Moment bounds for a linear bridge between two e_g¹ ions

The cluster has five orbitals and four electrons, with model parameters in eV:
- ions A and B: orbitals z² and x²−y² at ε = 2; U = 6, J = 1
- ligand L: orbital z at ε = 0; no interaction
Each atom has Σ εᵢnᵢ + U Σ nᵢ↑nᵢ↓, plus Kanamori's (U − 5J/2)nᵢnⱼ − 2J Sᵢ·Sⱼ + J(c†ᵢ↑c†ᵢ↓cⱼ↓cⱼ↑ + h.c.) for each pair of its orbitals. The hopping −t Σσ (c†ᵢσ cⱼσ + h.c.) has t = 1 for A(z²)–L(z) and B(z²)–L(z).

E(S) is this finite model's lowest energy with total spin S, measured from 4 eV, the rounded minimum without hopping. Do high-degree operators on single atoms or bilinears between atoms give the better lower bound?

Bounds are rounded outwards (lower ones down, upper ones up). Gaps and percentages come from the printed numbers, and those marked ≤ are rounded up.

Writing n(s) for n electrons with spin s, the interacting atoms have these lowest energies at and near their fillings:
- A and B: 0(0) at 0; 1(1/2) at 2; 2(0) at 9; 2(1) at 7

Without hopping, a lowest state has 1(1/2) on A, 2(0) on L and 1(1/2) on B, at 2 + 2. With it, numerical eigenvectors give E(0) ≤ −0.69069, E(1) ≤ −0.68998 and E(2) ≤ 4.6278. For certified lower bounds we minimize ⟨H⟩ over symmetric moments that make ⟨X†Y⟩ positive semidefinite for X and Y in one list for the whole cluster, in a state annihilated by Σnᵢ − 4, by the total Sᶻ − S and S⁺, and by operators that lead to an impossible sector. The list always has 1, c, c† and the bilinears within each atom.

One route adds the bilinears between atoms, which gives the D, Q and G conditions. The other makes each interacting atom's density matrix positive, and adds the spin-½ parts of its cubic operators c†cc and quintic ones c†c†ccc, with adjoints, in which just one orbital, a hopping one, appears an odd number of times. For example, with A's orbitals numbered in order, the commutator of c₁↑ with that atom's energy is 2c₁↑ + 6n₁↓c₁↑ + 3n₂↑c₁↑ + 4n₂↓c₁↑ − S⁻₂c₁↓ + c†₁↓c₂↓c₂↑. Spin dressing adds Sᶻc↑ + S⁻c↓, with an ion's spin and another atom's hopping electron.

constraints | moments for each S | seconds | E(0) ≥ | E(1) ≥ | gap/|E(0)|
atomic density matrices | 29, 52 | 0.1 | −0.7446 | −0.7446 | 7.8%
those + cubic | 47, 88 | 0.2 | −0.7007 | −0.69037 | 1.4%
those + cubic + quintic | 81, 156 | 0.5 | −0.6922 | −0.69024 | 0.22%
DQG | 44, 91 | 0.2 | −0.6930 | −0.68999 | 0.33%
DQG + atomic density matrices | 47, 96 | 0.2 | −0.6928 | −0.68999 | 0.31%
both routes | 91, 184 | 0.7 | −0.69079 | −0.68999 | 0.014%
both + spin dressing | 111, 229 | 0.7 | −0.69073 | −0.68999 | ≤0.01%

For the singlet, which hopping takes down to −0.691 eV, DQG leaves 1.5 times the gap that the atomic route does. The trial states put the triplet 0.71 meV above the singlet, and the table proves at least 0.7 meV. These are some uncertified optimal moments for S = 0, each rounded on its own, where a hop is Σσ (c†c + h.c.).

mean of | first row | with cubic | DQG | last row | trial state, symmetrized
electrons in A(z²) | 0.509 | 0.113 | 0.058 | 0.056 | 0.056
electrons in A(x²−y²) | 0.555 | 0.945 | 0.999 | 1.000 | 1.000
electrons in L(z) | 1.870 | 1.883 | 1.886 | 1.887 | 1.887
spin squared on A | 0.831 | 0.809 | 0.804 | 0.803 | 0.803
hop A(z²)–L(z) | 0.696 | 0.659 | 0.649 | 0.646 | 0.646
spin product of A and B | −0.801 | −0.783 | −0.763 | −0.763 | −0.763

Scaling every hopping changes the comparison as follows.

S | factor | E(S) ≤ | with cubic | gap | DQG | gap
0 | 0.25 | −0.046192 | −0.04638 | 0.41% | −0.046210 | 0.039%
0 | 0.5 | −0.18205 | −0.1835 | 0.80% | −0.18230 | 0.14%
0 | 2 | −2.3715 | −2.4214 | 2.1% | −2.3801 | 0.36%
0 | 4 | −6.9423 | −7.077 | 1.9% | −6.9574 | 0.22%
1 | 0.25 | −0.046188 | −0.046189 | ≤0.01% | −0.046189 | ≤0.01%
1 | 0.5 | −0.18199 | −0.18201 | ≤0.02% | −0.18200 | ≤0.01%
1 | 2 | −2.36699 | −2.3723 | 0.22% | −2.36700 | ≤0.01%
1 | 4 | −6.93044 | −6.9526 | 0.32% | −6.93045 | ≤0.01%